Ground-state conditions on ⟨X⟩ for the transverse-field Ising ferromagnet on a partly triangle-decorated star lattice, J = (−1, −0.8, −0.5), h = 1.2

Spins 1/2 with Pauli matrices X, Y, Z sit on the infinite star lattice with an extra site joined to both ends of each bond of one kind. Its 2D cell has twelve sites (A1 to A6, B1 to B6), and A5(0,−1) is A5 shifted by (0,−1) cells. Each cell's 21 bonds form three symmetry classes:
class 1, J₁ = −1: A1–A2, A1–A3, A2–A3, A4–A5, A4–A6, A5–A6 (original bonds, making triangles)
class 2, J₂ = −0.8: A1–B1, A1–B4, A2–B1, A2–B2, A3–B2, A3–B4, A4–B3, A4–B5, A5–B3, A5–B6, A6–B5, A6–B6 (making hexagons)
class 3, J₃ = −0.5: A1–A5(0,−1), A2–A4, A3–A6(−1,0) (original bonds, making dimers)
H = Σ J ZᵢZⱼ − h Σ Xᵢ counts each bond once, with h = 1.2. Bound x(A), the mean of ⟨X⟩ over the A sites, from both sides, for every periodic state that has the least energy per site, e.

Bounds and ranges are rounded outwards (lower ends down, upper ends up). Widths and percentages come from the printed numbers.

Let z₁, z₂, z₃ be the means of ⟨ZZ⟩ over each class and x(A), x(B) those of ⟨X⟩ over each letter's sites. Then e = −0.5 z₁ − 0.8 z₂ − 0.125 z₃ − 0.6 x(A) − 0.6 x(B). A ground state is stationary, ⟨[H, O]⟩ = 0 for any local O. It is also stable, ⟨P†[H, P]⟩ ≥ 0, as no local operator P can lower its energy (Bratteli–Kishimoto–Robinson). Both conditions are linear in the state, so they survive averaging over symmetries.

Call A1 site 0 and its neighbours A2, A3, B1, B4, A5(0,−1) sites 1 to 5. Then
  [H, Z₀]/2i = 1.2 Y₀
  [H, Y₀]/2i = −1.2 Z₀ + X₀Z₁ + X₀Z₂ + 0.8 X₀Z₃ + 0.8 X₀Z₄ + 0.5 X₀Z₅
For P = aZ₀ + ibY₀, stability reads a²(1.2 x(A)) + 2ab(1.2) + b²(1.2 x(A) + 2z₁ + 1.6 z₂ + 0.5 z₃) ≥ 0 for all real a and b. So x(A) > 0 and, since |⟨ZZ⟩| ≤ 1, the determinant gives 1.2 x(A)² + 4.1 x(A) ≥ 1.2. That alone proves x(A) ≥ 0.271.
Stationarity of Y₀Z₁, with equivalent strings merged, is
  x(A) + 1.2 ⟨Y₀Y₁⟩ − 1.2 z₁ + ⟨X₀Z₁Z₂⟩ + 0.8 ⟨X₀Z₁Z₃⟩ + 0.8 ⟨X₀Z₁Z₄⟩ + 0.5 ⟨X₀Z₁Z₅⟩ = 0.

Any state bounds e from above. These repeat a unit along the given cell vectors, perhaps with commuting or disjoint gates on top, so that interval arithmetic can evaluate them on the infinite lattice.
optimized unit | repeated by | e ≤
twelve unentangled spins | (1,0) (0,1) | −1.7197
twelve spins with 21 commuting gates exp(−iθSᶻSᶻ), one a bond, in local axes | (1,0) (0,1) | −1.7230
one 12-site cluster | (1,0) (0,1) | −1.7235
one 12-site cluster joined by two 4-site gates | (1,0) (0,1) | −1.7235

The matrix ⟨P†Q⟩ over any list of operators is positive semidefinite in every state. A ground state averaged over symmetries keeps its energy, so entries can be equated under translations and 12 point operations, and many vanish or coincide by spin symmetries and time reversal. Optimizing over the remaining entries, or moments, is a semidefinite program, whose dual certificate is verified in interval arithmetic. Lists are centred on A1 and B1, with 1 included, and reach is the sum of an operator's sites' distances from the centre, in bonds. This positivity uses X, Y, Z to reach 2 (39+24); H's own bond strings to reach 4 (19+11); other Pauli strings on bonds to reach 2 (64+24); products of spins two steps apart to reach 2 (126+45). Stability uses X, Y, Z to reach 2 (39+24); bond strings to reach 1 (45+18). The equations come from those short products O of two listed operators whose commutator needs no new moment. Each row minimizes and maximizes x(A), and also e where no trial energy is assumed.
row | constraints | moments | equations | x(A) | width, of the possible 2 | e | seconds for x(A)
1 | positivity, and e at most the unentangled state's | 1223 | 0 | 0.258 to 0.428 | 8.5% | ≥ −1.7255 | 4
2 | positivity, and e at most the best trial state's | 1223 | 0 | 0.293 to 0.393 | 5.0% | ≥ −1.7255 | 5
3 | positivity and stationarity, with no trial state | 1223 | 72 | −0.872 to 0.789 | 83% | −1.7251 to 1.3784 | 3
4 | row 3, and stability for P on one site | 1223 | 72 | 0.313 to 0.544 | 12% | −1.7251 to −1.3570 | 4
5 | row 3, and stability for sums of one-site operators | 1282 | 90 | 0.317 to 0.520 | 10% | −1.7251 to −1.4534 | 5
6 | row 5, with bond strings in those sums | 1434 | 150 | 0.330 to 0.474 | 7.2% | −1.7250 to −1.5761 | 7
7 | row 6 without stationarity | 1434 | 0 | 0.327 to 0.499 | 8.6% | −1.7255 to −1.5349 | 7
8 | row 6, and e at most the best trial state's | 1434 | 150 | 0.330 to 0.355 | 1.3% | ≥ −1.7250 | 8
9 | row 8 with longer lists | 3586 | 388 | 0.330 to 0.344 | 0.70% | ≥ −1.7243 | 100

Row 9 takes X, Y, Z to reach 3 (72+51); three-spin products to reach 2 (270+27) for positivity and X, Y, Z to reach 3 (72+51) for stability. The trial energy alone (row 2) leaves a window of 0.1, stability and stationarity alone (row 6) leave 0.144, and together (row 8) they leave 0.025. With no wavefunction at all, the conditions prove e ≤ −1.5761, which is weaker than even the unentangled state.

The rows' certificates aren't printed. Row 9 gives the best lower bound on e, and a trial state the best upper one. So −1.7243 ≤ e ≤ −1.7235. Quantum Monte Carlo on 768 sites at temperature 1/10 gives an uncertified −1.7235 ± 0.0003.
The result is 0.330 ≤ x(A) ≤ 0.344, from row 9. The unentangled state has 0.314, which is ruled out, and the best trial state has 0.331. Row 8 also bounds other symmetry-averaged means:
mean | proved range
z₁ | 0.874 to 0.891
z₂ | 0.726 to 0.741
z₃ | 0.849 to 0.888
ZZ on A1–B2 (2 steps apart) | 0.713 to 0.732
ZZ on A1–A4 (2 steps apart) | 0.848 to 0.887
ZZ on A1–B5(0,−1) (3 steps apart) | 0.694 to 0.731

At other fields, row 6 needs no trial state to give:
h | x(A) | e | width of e's range, relative to its lower end
0.45 | 0.111 to 0.152 | −1.4687 to −1.2226 | 17%
0.7 | 0.178 to 0.249 | −1.5296 to −1.2907 | 16%
0.95 | 0.250 to 0.356 | −1.6153 to −1.4117 | 13%
1.45 | 0.418 to 0.596 | −1.8588 to −1.7599 | 5.3%
1.7 | 0.519 to 0.700 | −2.0173 to −1.9585 | 2.9%
2.2 | 0.745 to 0.831 | −2.4037 to −2.3882 | 0.64%